Is Seidl's plan optimal for three electrons with a softened Coulomb repulsion?

On a continuous line, the unit cells from x = 0 to 10 have constant densities ρ = A 0.5, B 0.65, C 0.5, D 0.35, E 0.3, F 0.2, G 0.15, H 0.15, J 0.1, K 0.1. Pairs at distance d repel with w = 1/√(d² + 4). V is the least mean repulsion of any plan, a joint distribution of the 3 positions with density ρ.

Bounds on V are rounded outwards (lower ones down, upper ones up), and percentages come from the printed numbers. Numbers after “at least” are rounded down, and those after “within” up, as is the constant κ.

With ∫xρ = 10.05 and ∫x²ρ = 52.40, the mean d² of a pair is at most (52.40 − 101/3) ≈ 18.7, which would need a fixed centre of mass. As w is falling and convex in d², V ≥ 0.629.

The running totals of ρ are 0.5, 1.15, 1.65, 2, 2.3, 2.5, 2.65, 2.8, 2.9, 3. Seidl's plan puts particles where they reach t, t + 1 and t + 2, for t uniform in (0, 1), moving linearly through
t | positions | repulsion, at the unrounded positions
0 | 0, 1.77, 4 | 0.932
0.15 | 0.3, 2, 4.5 | 0.908
0.3 | 0.6, 2.3, 5 | 0.885
0.5 | 1, 2.7, 6 | 0.826
0.65 | 1.23, 3, 7 | 0.762
0.8 | 1.46, 3.43, 8 | 0.703
0.9 | 1.62, 3.71, 9 | 0.653
1 | 1.77, 4, 10 | 0.610
Integrating over t gives V ≤ 0.8028602. The plan would be optimal if w were convex in d, but w is concave below d ≈ 1.41. The tangent at d = 2.55 stays under w down to 0, and using it on that stretch makes w convex and gives V ≥ 0.7959219. The two differ because neighbours come within 1.70.

A plan on cell centres becomes a continuous one, with the same distances, when all particles slide together across their cells. This one gives V ≤ 0.8127:
probability | cells | d | repulsion, rounded
0.15 | ACE | 2, 4, 2 | 0.35355 + 0.22361 + 0.35355 = 0.93071
0.2 | ACF | 2, 5, 3 | 0.35355 + 0.18570 + 0.27735 = 0.81660
0.15 | ACG | 2, 6, 4 | 0.35355 + 0.15811 + 0.22361 = 0.73527
0.15 | BBE | 0, 3, 3 | 0.50000 + 0.27735 + 0.27735 = 1.05470
0.15 | BDH | 2, 6, 4 | 0.35355 + 0.15811 + 0.22361 = 0.73527
0.1 | BDJ | 2, 7, 5 | 0.35355 + 0.13736 + 0.18570 = 0.67661
0.1 | BDK | 2, 8, 6 | 0.35355 + 0.12127 + 0.15811 = 0.63293

For a lower bound, take any plan and round each coordinate up or down at random, independently and without bias, to a mesh of spacing h. That adds a variance of h²/6 on average, so if w″ ≤ κ the repulsion rises by at most κh²/6 for each pair, or κh²/2 in all. Here w″ peaks at d² = 6, and κ = 0.0253 suffices. Whatever the plan, each cell's weight goes equally to its ends, giving node occupations m. So for any potential u on the nodes, the rounded plan costs at least the mesh bound, Σmu + min(repulsion − Σu), minimized over all their configurations. For h = 1, with an optimal u rounded:
x = 0, 1, 2, 3, 4, 5, 6, 7, 8, 9, 10: m = 0.25, 0.575, 0.575, 0.425, 0.325, 0.25, 0.175, 0.15, 0.125, 0.1, 0.05; u = 0.2978, 0.4294, 0.5359, 0.5118, 0.4639, 0.3498, 0.2423, 0.161, 0.1023, 0.0437, 0
Rounded down, Σmu is 1.16894 and the minimum is −0.36693, with particles at 1, 2 and 5.

Finer meshes, with upper bounds from sliding plans across cells of side h (the best of which stands for V in gap/V), give
h | nodes | mesh bound | κh²/2, rounded up | V ≥ | V ≤ | gap/V | time
1 | 11 | 0.8020 | 0.0127 | 0.7893 | 0.8127 | 2.9% | 0.02 s
1/2 | 21 | 0.8017 | 0.0032 | 0.7985 | 0.8065 | 1.0% | 0.02 s
1/4 | 41 | 0.80279 | 0.00080 | 0.80199 | 0.80332 | 0.17% | 0.04 s
1/8 | 81 | 0.80272 | 0.00020 | 0.80252 | 0.80296 | 0.055% | 0.09 s
1/16 | 161 | 0.802769 | 0.000050 | 0.802719 | 0.802810 | 0.011% | 0.5 s
1/32 | 321 | 0.8027667 | 0.0000124 | 0.8027543 | 0.8027809 | 0.0033% | 5 s

In the finest mesh plan, particles can coincide, and the centre of mass has variance 0.88, against 0.90 in Seidl's. A particle's mean distance to its nearest neighbour, by its cell, is (uncertified)
cell | A | B | C | D | E | F | G | H | J | K
Seidl's plan | 1.71 | 1.88 | 1.71 | 2.00 | 2.48 | 3.00 | 3.65 | 4.29 | 4.93 | 5.64
mesh plan | 1.76 | 1.78 | 1.76 | 2.04 | 2.44 | 3.07 | 3.65 | 4.29 | 4.93 | 5.64

The best of these bounds are 0.8027543 ≤ V ≤ 0.8027809, so Seidl's plan is too high by at least 0.0098%. Changing the range in w = 1/√(d² + s), and taking the better of the mesh h = 1/16 and the bounds from Seidl's plan:
s | V ≥ | V ≤ | Seidl's plan | which is
0.25 | 1.0250 | 1.0251 | 1.0251 | optimal, as the tangent at d = 0.64 leaves w unchanged at all its distances
1 | 0.9608 | 0.9609 | 0.9609 | optimal, as the tangent at d = 1.28 leaves w unchanged at all its distances
9 | 0.66707 | 0.66712 | 0.66829 | too high by at least 0.17%
36 | 0.42296 | 0.42298 | 0.42653 | too high by at least 0.83%